Weighted cluster bounds for the Hubbard model on the triangular necklace at n = 1

Spin-½ electrons move on an infinite one-dimensional lattice with sites A, B and C in each cell. Each cell's bonds, with the far end's cell offset in brackets, are of three types:
  α (in triangles): A–B, A–C
  β (in triangles): B–C
  γ (backbone): A–A(1)
Coordination numbers are 4 for A, and 2 for B and C.

  H = −Σ_bonds t T_ij + Σ_sites U d_i,

with T_ij = Σ_σ (c†_iσ c_jσ + h.c.), n_i = n_i↑ + n_i↓ and d_i = n_i↑ n_i↓. Here t = 1 and U = 8. There is n = 1 electron per site, and e is the ground-state energy per site. How well do clusters of 2 to 8 sites, and stars, bound e from below?

Bounds are rounded outwards (lower ones down, upper ones up), and levels are rounded down unless marked “about”. Unless stated otherwise, gaps and percentages come from the printed numbers.

Single bonds. Sharing each site's terms equally among its bonds writes H − μ Σ n_i, with μ = 4, as a sum of two-site operators h.
  α, 2 per cell (1 = A, 2 = B): h = −T_12 + 2 d_1 + 4 d_2 − n_1 − 2 n_2. With N = 0 to 4 electrons the lowest levels are 0, −1.5 − 0.5√5 ≥ −2.6181, −4, −1.5 − 0.5√5 ≥ −2.6181 and 0.
  β, 1 per cell (1 = B, 2 = C): h = −T_12 + 4(d_1 + d_2) − 2(n_1 + n_2). The levels are 0, −3, −2 − 2√2 ≥ −4.8285, −3 and 0.
  γ, 1 per cell (1 = A, 2 = A): h = −T_12 + 2(d_1 + d_2) − (n_1 + n_2). The levels are 0, −2, −1 − √5 ≥ −3.2361, −2 and 0.
A cell has ⟨Σ n_i⟩ = 3, so e ≥ [2 × (−4) − 4.8285 − 3.2361 + 4 × 3]/3 ≥ −1.3549.

Stars. Give each site its own terms, with μ = 4, and half of each of its bonds. Its neighbours then enter through a single orbital 2, with hopping ½√(Σt²).
  A: Σt² = 4 × 1², so h = −T_12 + 8 d_1 − 4 n_1, with lowest levels 0, −2 − √5 ≥ −4.2361, −2 − 2√2 ≥ −4.8285, −2 − √5 ≥ −4.2361 and 0 for N = 0 to 4.
  B and C: Σt² = 2 × 1², so h = −√0.5 T_12 + 8 d_1 − 4 n_1, with lowest levels 0, −2 − 1.5√2 ≥ −4.1214, −2 − √6 ≥ −4.4495, −2 − 1.5√2 ≥ −4.1214 and 0 for N = 0 to 4.
So e ≥ [−4.8285 + 2 × (−4.4495) + 4 × 3]/3 ≥ −0.5759.

Upper bounds come from trial states. Uncorrelated sites, filled at random so as to minimize just the on-site terms, have energy 0. A Hartree–Fock state in a doubled cell (local spins up to 0.48, hardly any net spin) gives e ≤ −0.2649. Matrix-product states of bond dimension 16, 40 and 100 give e ≤ −0.3431, −0.3498 and −0.3502. A gap is the distance from a lower bound to −0.3502, relative to the energy 0.3502 gained over the uncorrelated sites.

Anderson's clusters. Averaging a ground state over the lattice's symmetries keeps its energy and gives equivalent terms equal means. The equivalent sites are B ~ C. So if a cluster operator h has the same total coefficient, for each type of term, as one cell of H − μ Σ n_i, then 3e − 3μ = ⟨h⟩, which is at least the lowest level λ of h over all sectors of particle number and Sᶻ. Each bound has its own best μ, and a cluster's means refer to a mixture of the lowest states of h with the right density. Several clusters (I, II, …) may share h, and then their λ add. In equal sharing, each of them counts once for every symmetric copy that it has per cell. The table gives the lower bound on e when each total is shared equally, and when the shares are optimized. Sites are named by position, so B1 is site B of cell 1.
row | sites | shape | bonds | largest sector | equal weights | optimized | gap | seconds
(a) | A0 B0 C0; A0 B0 A1 | triangle; path | 2α 1β; 1α 1γ | 9 | −0.8315 | −0.5729 | 64% | 0.1
(b) | A0 B0 C0 A1 | triangle, one dangling site | 2α 1β 1γ | 36 | −0.5315 | −0.5254 | 50% | <0.1
(c) | A0 B0 C0 A1 B1 | triangle, two dangling sites | 3α 1β 1γ | 100 | −0.5974 | −0.5219 | 49% | 0.1
(d) | A0 A1 B1 C1 A2 | triangle, two dangling sites | 2α 1β 2γ | 100 | −0.4355 | −0.3892 | 11% | 0.1
(e) | A0 B0 C0 A1 B1 C1 | two triangles | 4α 2β 1γ | 400 | −0.5153 | −0.5153 | 47% | 0.1
(f) | A0 B0 C0 A1 B1 C1 A2 | two triangles, one dangling site | 4α 2β 2γ | 1225 | −0.4193 | −0.3854 | 10% | 1
(g) | A0 B0 C0 A1 B1 C1 A2 B2 | two triangles, two dangling sites | 5α 2β 2γ | 4900 | −0.4839 | −0.3854 | 10% | 5
(h) | A0 A1 B1 C1 A2 B2 C2 A3 | two triangles, two dangling sites | 4α 2β 3γ | 4900 | −0.4159 | −0.3710 | 5.9% | 5
With equal weights (c), (e) and (g) each lose to some smaller cluster. Optimized, (d) with 5 sites beats every equal-weight row.

Number the sites as listed, from 1. Row (a) has bonds α 12 13, β 23 in I and α 12, γ 13 in II. Its optimized weights, at μ = 4.03, round to
  h on I = −1.49(T_12 + T_13)/2 − T_23 + 0.03 d_1 + 15.95(d_2 + d_3)/2 − 0.19 n_1 − 8.08(n_2 + n_3)/2.
  h on II = −0.51 T_12 − T_13 + 6.05 d_1 + 1.92 d_3 + 0.05 d_2 − 2.95 n_1 − 0.89 n_3 + 0.02 n_2.
With 0, 1, 2, … electrons the lowest levels are about 0.00, −5.26, −9.017, −9.018, −9.020, −5.50, −0.56 on I; 0.00, −3.42, −4.796, −4.791, −4.70, −3.19, 0.38 on II. The proved minima give e ≥ [−9.0200 − 4.7965 + 4.03 × 3]/3 = −0.5755. A separate certificate, not shown, has less rounded coefficients, and its own minima over all particle numbers give −0.5729.

Row (c) has bonds α 12 13 45, β 23, γ 14. Its optimized weights, at μ = 5.68, round to
  h = −1.87(T_12 + T_13)/2 − 0.13 T_45 − T_23 − T_14 + 5.89 d_1 + 2.11 d_4 + 16(d_2 + d_3)/2 − 3.88 n_1 − 1.8 n_4 − 11.37(n_2 + n_3)/2 + 0.01 n_5.
The levels are about 0.00, −7.24, −13.15, −16.47, −18.607, −18.606, −18.603, −18.15, −16.65, −13.40, −10.08. The proved minimum gives e ≥ [−18.6066 + 5.68 × 3]/3 = −0.5222. A separate certificate with less rounded coefficients gives −0.5219.

Row (d) has bonds α 23 24, β 34, γ 12 25. Its optimized weights, at μ = 4.93, round to
  h = −2(T_23 + T_24)/2 − T_34 − (T_12 + T_25)/2 + 1.07(d_1 + d_5)/2 + 6.93 d_2 + 16(d_3 + d_4)/2 − 0.91(n_1 + n_5)/2 − 4.02 n_2 − 9.86(n_3 + n_4)/2.
The levels are about 0.00, −6.70, −12.13, −14.78, −15.58, −15.957, −15.957, −15.62, −13.70, −9.65, −5.58. The proved minimum gives e ≥ [−15.9575 + 4.93 × 3]/3 ≥ −0.3892.

Row (h) has bonds α 23 24 56 57, β 34 67, γ 12 25 58. In its certificate, at μ = 4.83, h is the sum over rows of the coefficient times the average of the operators.
operators | equal share | mean at equal shares (uncertified) | optimized coefficient, rounded
T_ij on γ bonds, total −1:
  T_12, T_58 | 2/3 | 1.02 | −0.49
  T_25 | 1/3 | 0.55 | −0.51
d_i on A, total 8:
  d_1, d_8 | 1/2 | 0.05 | 0.35
  d_2, d_5 | 1/2 | 0.08 | 7.65
n_i on A, total −4.83:
  n_1, n_8 | 1/2 | 1.01 | −0.39
  n_2, n_5 | 1/2 | 1.01 | −4.44
The terms that leave no choice add −2(T_23 + T_24 + T_56 + T_57)/4 − (T_34 + T_67)/2 + 16(d_3 + d_4 + d_6 + d_7)/4 − 9.66(n_3 + n_4 + n_6 + n_7)/4.
The levels are about 0.00, −3.54, −6.87, −9.70, −12.31, −13.86, −15.15, −15.39, −15.603, −15.603, −15.582, −14.71, −13.60, −11.64, −9.56, −7.47, −4.98. The proved minimum gives e ≥ [−15.6031 + 4.83 × 3]/3 ≥ −0.3711. A separate certificate with less rounded coefficients gives −0.3710. Equal weights let ⟨T_12⟩ exceed ⟨T_25⟩ by 0.47, and the optimum brings both to about 0.76.

Reweighting (h) gains 0.0449, or 68% of its gap at equal weights. By the unrounded bounds of separate runs, reweighting only T_ij gives 12% of that gain, only d_i gives 6% and only n_i gives under 1%. Reweighting all but T_ij gives 40%, all but d_i gives 12% and all but n_i gives 32%.

The gap 0.0208 of (h) splits among the terms of H by the difference of their uncertified means:
term | coefficient per site | mean in the bound | in the best trial state | part of the gap
T_ij on α bonds | −2/3 | 0.25884 | 0.24534 | 0.009
T_ij on β bonds | −1/3 | 0.88858 | 0.89372 | −0.002
T_ij on γ bonds | −1/3 | 0.76426 | 0.62840 | 0.045
d_i on A | 8/3 | 0.07241 | 0.06173 | −0.028
d_i on B and C | 16/3 | 0.02989 | 0.02927 | −0.003

Result: −0.3710 ≤ e ≤ −0.3502, a gap of 5.9%. The lower bound comes from the separate certificate for row (h). The best mean-field energy found, −0.2649, is too high by 0.0853 to 0.1061.